The equation of state of the Hubbard model with exchange on the dimerized chain

Spin-½ electrons move on an infinite one-dimensional lattice with sites A and B in each cell. Each cell's bonds, with the far end's cell offset in brackets, are of two types:
  α (strong): A–B, with t = 1, J = −1
  β (weak): B–A(1), with t = 0.7, J = −0.49
Each site has two bonds.

  H = Σ_bonds [−t T_ij + J S_i·S_j] + Σ_sites U d_i,

with T_ij = Σ_σ (c†_iσ c_jσ + h.c.), n_i = n_i↑ + n_i↓, d_i = n_i↑ n_i↓ and S_i the spin at i. Here U = 4. Let e(n) be the ground-state energy per site at n electrons per site. What do bounds on it prove about the chemical potential, the charge gap at n = 1 and phase separation?

Bounds are rounded outwards (lower ones down, upper ones up), and the lines' intercepts down; a tiny safety margin can shift even round values. Percentages come from the printed numbers.

Lower bounds come from Anderson's argument. In a symmetry-averaged state equivalent terms have equal means, so one cell of H − μ Σ n_i has the same mean as any cluster operator h with the same total coefficient for each type of term. That mean is at least the lowest level of h over all particle numbers. All sites are equivalent. The coefficients are optimized on the sites A0 B0 A1 B1, and then on A0 B0 A1 B1 A2 B2 A3 B3, there with T_ij and S_i·S_j allowed on further pairs, in 7 s a point. Sites are named by position, so B1 is site B of cell 1. Upper bounds are from matrix-product states of bond dimension up to 56. The gap between the two is given relative to the energy that the upper bound gains over uncorrelated sites, filled at random so as to minimize just the on-site terms.

At n = 1, with sites numbered from 1 as listed, the coefficients on four sites, at μ = 1.69, round to
  h = −(T_12 + T_34)/2 − 0.7 T_23 − (S_1·S_2 + S_3·S_4)/2 − 0.49 S_2·S_3 + 1.14(d_1 + d_4)/2 + 6.86(d_2 + d_3)/2 − 0.26(n_1 + n_4)/2 − 3.12(n_2 + n_3)/2.
With 0, 1, 2, … electrons the lowest levels are about 0.00, −2.37, −3.67, −3.891, −3.899, −3.58, −3.05, −1.44, 1.24. The proved minimum gives e ≥ [−3.8990 + 1.69 × 2]/2 = −0.2595.

The table's other lower bounds, including all those on 8 sites, come from separate certificates that are not shown. Unless stated otherwise, what follows uses the better lower bound in each row. Each certificate holds at every density, as a line of slope μ below e(n).
n | lower bound, 4 sites | lower bound, 8 sites | upper bound | uncorrelated sites | gap | the better bound's line
1/6 | −0.2834 | −0.2760 | −0.2714 | 0 | 1.7% | −0.0264 − 1.498n
1/4 | −0.4251 | −0.3962 | −0.3868 | 0 | 2.4% | −0.0912 − 1.22n
1/2 | −0.6501 | −0.6043 | −0.5930 | 0 | 1.9% | −0.4383 − 0.332n
3/4 | −0.5831 | −0.5332 | −0.5162 | 0 | 3.3% | −1.0792 + 0.728n
1 | −0.2595 | −0.2100 | −0.2023 | 0 | 3.8% | −2.195 + 1.985n
7/6 | 0.1795 | 0.2162 | 0.2306 | 0.6667 | 3.3% | −3.1777 + 2.909n
5/4 | 0.4169 | 0.4668 | 0.4838 | 1.0000 | 3.3% | −3.5707 + 3.23n
Exactly, e(0) = 0 and e(2) = 4.

Since e is convex, its slopes on either side of n lie between those of any chords to a lower and a higher density. The best chords give:
  n = 1/6: μ ≥ (−0.2760 − 0)/(1/6) ≥ −1.66 and μ ≤ (−0.3868 + 0.2760)/(1/12) ≤ −1.32
  n = 1/4: μ ≥ (−0.3962 + 0.2714)/(1/12) ≥ −1.50 and μ ≤ (−0.5930 + 0.3962)/0.25 ≤ −0.78
  n = 1/2: μ ≥ (−0.6043 + 0.3868)/0.25 ≥ −0.87 and μ ≤ (−0.5162 + 0.6043)/0.25 ≤ 0.36
  n = 3/4: μ ≥ (−0.5332 + 0.5930)/0.25 ≥ 0.23 and μ ≤ (−0.2023 + 0.5332)/0.25 ≤ 1.33
  n = 1: μ ≥ (−0.2100 + 0.5162)/0.25 ≥ 1.22 and μ ≤ (0.2306 + 0.2100)/(1/6) ≤ 2.65
  n = 7/6: μ ≥ (0.2162 + 0.2023)/(1/6) ≥ 2.51 and μ ≤ (0.4838 − 0.2162)/(1/12) ≤ 3.22
  n = 5/4: μ ≥ (0.4668 − 0.2306)/(1/12) ≥ 2.83 and μ ≤ (4 − 0.4668)/0.75 ≤ 4.72
The charge gap at n = 1, the jump of the slope, is at most 2.65 − 1.22 = 1.43. Chords cannot show that it is positive.

If two densities coexist, e is linear between them. That rules out these pairs, and any that enclose them:
  0 and 1/4: mixed with weights 1/3 and 2/3, they have energy at least −0.2642, but e(1/6) ≤ −0.2714;
  1/6 and 1/2: mixed with weights 3/4 and 1/4, they have energy at least −0.3581, but e(1/4) ≤ −0.3868;
  1/4 and 3/4: mixed with weights 1/2 and 1/2, they have energy at least −0.4647, but e(1/2) ≤ −0.5930;
  1/2 and 1: mixed with weights 1/2 and 1/2, they have energy at least −0.4072, but e(3/4) ≤ −0.5162;
  3/4 and 7/6: mixed with weights 2/5 and 3/5, they have energy at least −0.0836, but e(1) ≤ −0.2023;
  1 and 5/4: mixed with weights 1/3 and 2/3, they have energy at least 0.2412, but e(7/6) ≤ 0.2306;
  7/6 and 2: mixed with weights 9/10 and 1/10, they have energy at least 0.5945, but e(5/4) ≤ 0.4838.

At a given μ the density minimizes e − μn. A line a + sn and a trial value Φ of e − μn then require a + (s − μ)n ≤ Φ.
  At μ = −0.5 the state with n = 1/2 reaches −0.3430, so n ≥ (−0.3430 + 0.0912)/(−1.22 + 0.5) ≥ 0.34 and n ≤ (−0.3430 + 0.4383)/(−0.332 + 0.5) ≤ 0.57.
  At μ = 0.5 the state with n = 3/4 reaches −0.8912, so n ≥ (−0.8912 + 0.4383)/(−0.332 − 0.5) ≥ 0.54 and n ≤ (−0.8912 + 1.0792)/(0.728 − 0.5) ≤ 0.83.
  At μ = 1.5 the state with n = 1 reaches −1.7023, so n ≥ (−1.7023 + 1.0792)/(0.728 − 1.5) ≥ 0.80 and n ≤ (−1.7023 + 2.1950)/(1.985 − 1.5) ≤ 1.02.
  At μ = 2.5 the state with n = 1 reaches −2.7023, so n ≥ (−2.7023 + 2.1950)/(1.985 − 2.5) ≥ 0.98 and n ≤ (−2.7023 + 3.1777)/(2.909 − 2.5) ≤ 1.17.